Adsorption–desorption dynamics of a lattice gas with excluded distances

Each site of an infinite chain is empty (0) or holds a particle (1). There may be no pair of particles at distance 2. A configuration's weight has a factor 2 for each particle and 1/2 for each pair of particles at distance 1. A particle leaves at rate 1, and an empty site fills at the rate new weight/old weight. Bound the generator's gap Δ in equilibrium.

All bounds are rounded outwards (lower ones down, upper ones up). The percentage width comes from the printed bounds, as does the percentage after “at least”, which is rounded down.

Minus the generator is H = Σhᵢ, where hᵢ flips site i (the dot), and is a projector times the sum g of its two rates:
context | 0 → 1 | 1 → 0 | g
00·00 | 2 | 1 | 3
00·10 01·00 | 1 | 1 | 2
Elsewhere its value is forced.
The moves connect all fillings of 3 or more sites, so only constants are invariant.

Path coupling gives Δ ≥ κ if a one-site difference between two copies always heals faster, by κ, than it spreads. It spreads to a neighbour at the difference of that neighbour's two flip rates. The worst contexts, one for each net rate:
context | healing rate | spreading rates at offsets −2,−1,1,2 | net
0100·0011 | 3 | 1, 0, 0, 0 | 2
0001·0001 | 2 | 1, 0, 0, 0 | 1
0000·0011 | 3 | 2, 1, 0, 0 | 0
0000·0001 | 3 | 2, 1, 1, 0 | −1
0000·0000 | 3 | 2, 1, 1, 2 | −3
So it fails.

On 2 free sites (in parentheses) between fixed ones, the nonzero blocks of H are
00(00,01,10,11)00: [[4,−2,−2,0], [−1,2,0,−1], [−1,0,2,−1], [0,−1,−1,2]], characteristic polynomial x(x − 2)(x² − 8x + 14), eigenvalues 0, 2, 4 − √2, 4 + √2
00(00,10)01 (and 1 more with this spectrum): [[2,−2], [−1,1]], eigenvalues 0, 3
00(00,01)10 (and 3 more with this spectrum): [[1,−1], [−1,1]], eigenvalues 0, 2

On 3 free sites, the nonzero blocks of H are
00(000,001,010,011,100,110)00: [[6,−2,−2,0,−2,0], [−1,2,0,−1,0,0], [−1,0,3,−1,0,−1], [0,−1,−1,2,0,0], [−1,0,0,0,2,−1], [0,0,−1,0,−1,2]], characteristic polynomial x(x − 1)(x − 3)(x³ − 13x² + 49x − 55), eigenvalues 0, 1, 2.12, 3, 3.52, …
00(000,010,100,110)01 (and 1 more with this spectrum): [[4,−2,−2,0], [−1,2,0,−1], [−1,0,2,−1], [0,−1,−1,2]], characteristic polynomial x(x − 2)(x² − 8x + 14), eigenvalues 0, 2, 4 − √2, 4 + √2
00(000,001,100)10 (and 1 more with this spectrum): [[3,−1,−2], [−1,1,0], [−1,0,1]], eigenvalues 0, 1, 4
00(000,100)11 (and 2 more with this spectrum): [[2,−2], [−1,1]], eigenvalues 0, 3
01(000,100)01 (and 3 more with this spectrum): [[1,−1], [−1,1]], eigenvalues 0, 2
01(000,001,100)10: [[2,−1,−1], [−1,1,0], [−1,0,1]], eigenvalues 0, 1, 3

A short certificate, checked exactly, is M = 0.2{h₁,h₂} + 0.3{h₂,h₃} + 0.3{h₃,h₄} + 0.2{h₄,h₅} + 0.49{h₁,h₃} + 0.01{h₂,h₄} + 0.5{h₃,h₅} + 0.5{h₁,h₄} + 0.5{h₂,h₅} + {h₁,h₅} + ΣᵢΣ_P aᵢ(P) g(P) Pᵢ ≥ 0, where h = Σg(P) P, with one projector P for each context:
context | g | a₁, a₂, a₃, a₄, a₅ | g − Σa
00·00 | 3 | 0.64, 0.1, 1.3, 0.1, 0.67 | 0.19
00·10 | 2 | 0.4, 0, 0.95, 0, 0.46 | 0.19
01·00 | 2 | 0.45, 0, 1, 0, 0.36 | 0.19
The anticommutators have total weight 1 at each distance up to 4, as in H², and farther terms commute and have products ≥ 0. So the translates of M add up to at most H² − 0.19H, and Δ ≥ 0.19.

The transfer matrix on 00, 01, 10, 11 is [[1,2,0,0], [0,0,1,1], [1,0,0,0], [0,0,1,0]]. From x⁴ − x³ − 2x − 2 = 0 its top eigenvalue is 1.874, with left vector (1, 1.067, 0.8737, 0.5697) and right (1, 0.4369, 0.5337, 0.2848). Unrounded, these give P(000) = 0.255, P(001) = 0.223, P(010) = 0.145, P(011) = 0.077, P(100) = 0.223, P(110) = 0.077.

Upper bounds. A test function Σₓe^(ikx)uₓ gives Δ ≤ f/S, its Dirichlet form over its variance, per site. Below, [w] is 1 where the string w occurs and 0 elsewhere. For u = [0] at k = π/2, f sums probability × rate × |change|² over one direction of each move that contributes: (1→0) 0.300 × 1 × 1. S is the Fourier sum of the covariances at all distances, and both come from unrounded values. The best few distinct bounds from each length of string, with k the best multiple of π/2 or π/3 for each u:
u | mean | covariance at distance 0, 1, … | k | S | f | Δ ≤
[0] | 0.700 | 0.210, −0.0126, −0.0900 | π/2 | 0.516 | 0.300 | 0.582
[00] | 0.477 | 0.249, 0.0269, −0.0919 | π/2 | 0.5826 | 0.4452 | 0.765
[01] | 0.223 | 0.173, −0.0495, −0.0495 | π/2 | 0.344 | 0.300 | 0.873
[001] | 0.223 | 0.173, −0.0495, −0.0495 | π/2 | 0.344 | 0.300 | 0.873
[010] | 0.145 | 0.124, −0.0211, −0.0211 | 2π/3 | 0.209 | 0.300 | 1.44
[0010] | 0.145 | 0.124, −0.0211, −0.0211, 0.0231 | 2π/3 | 0.209 | 0.300 | 1.44
Optimizing u on 3, 4, 5, 7, 9 sites (2, 3, 6, 15, 40 parameters, 0.08 s) gives Δ ≤ 0.565, 0.561, 0.5175, 0.5165, 0.5165 at k = 25π/48.

Lower bounds. Let εₘ be the least nonzero level of m consecutive terms with the worst fixed boundary. Terms more than 2 apart commute, so their products are ≥ 0, and ‖h‖ ≤ 3. Squaring the block and adding its translates, as Knabe did, then gives Δ ≥ (mεₘ − 2² × 3)/(m − 2), which no length below makes positive. More flexibly, a semidefinite program makes Σᵢⱼhᵢhⱼ/(m − |i − j|) − γΣhᵢ/m + Y⊗1 − 1⊗Y ≥ 0 on the block, where Y acts on the excited states of m − 1 terms, within each class of strings that they connect. Over all translates Y cancels and only distant products are missing, so H² ≥ γH and Δ ≥ γ.
m | largest matrix | εₘ ≥ | that boundary | unknowns in Y | γ | seconds
3 | 6 | 1 | 00…00 | 12 | fails (≈ −0.47) | 0.03
4 | 9 | 0.8779 | 00…00 | 43 | fails (≈ −0.35) | 0.04
5 | 15 | 0.7639 | 01…10 | 130 | 0.377 | 0.1
6 | 25 | 0.7445 | 00…10 | 371 | 0.417 | 0.2
7 | 40 | 0.7094 | 01…10 | 1020 | 0.5083 | 0.6
8 | 64 | 0.6775 | 00…00 | 2754 | 0.5142 | 6
9 | 104 | 0.6528 | 01…10 | 7344 | 0.5153 | 69

What mattered at m = 7. Each version of that inequality is limited by a worst block state (uncertified), whose products at distance 0, 1, … add up to about the best γ, in units of its energy. With Y = 0 it has 16, <1, 34, <1, 34, <1, 16% of its energy on successive terms, whereas Y forces equal shares.
version | % of its energy in the leading contexts | products by distance | γ
Y = 0 | 00·00: 48, 00·10: 26, 01·00: 26 | 2.474, −0.030, −2.482, 0.017, 0.156, 0.001, 0.0001 | 0.136
no products beyond distance 2 | 00·00: 46, 00·10: 27, 01·00: 27 | 2.4602, −0.0801, −2.3465 | 0.0336
full | 00·00: 46, 00·10: 27, 01·00: 27 | 2.459, −0.071, −2.060, 0.022, 0.157, 0.001, 0.0002 | 0.5083

So 0.5153 ≤ Δ ≤ 0.5165, a width of 0.23% of the upper bound. The level ε₉ exceeds Δ by at least 26%.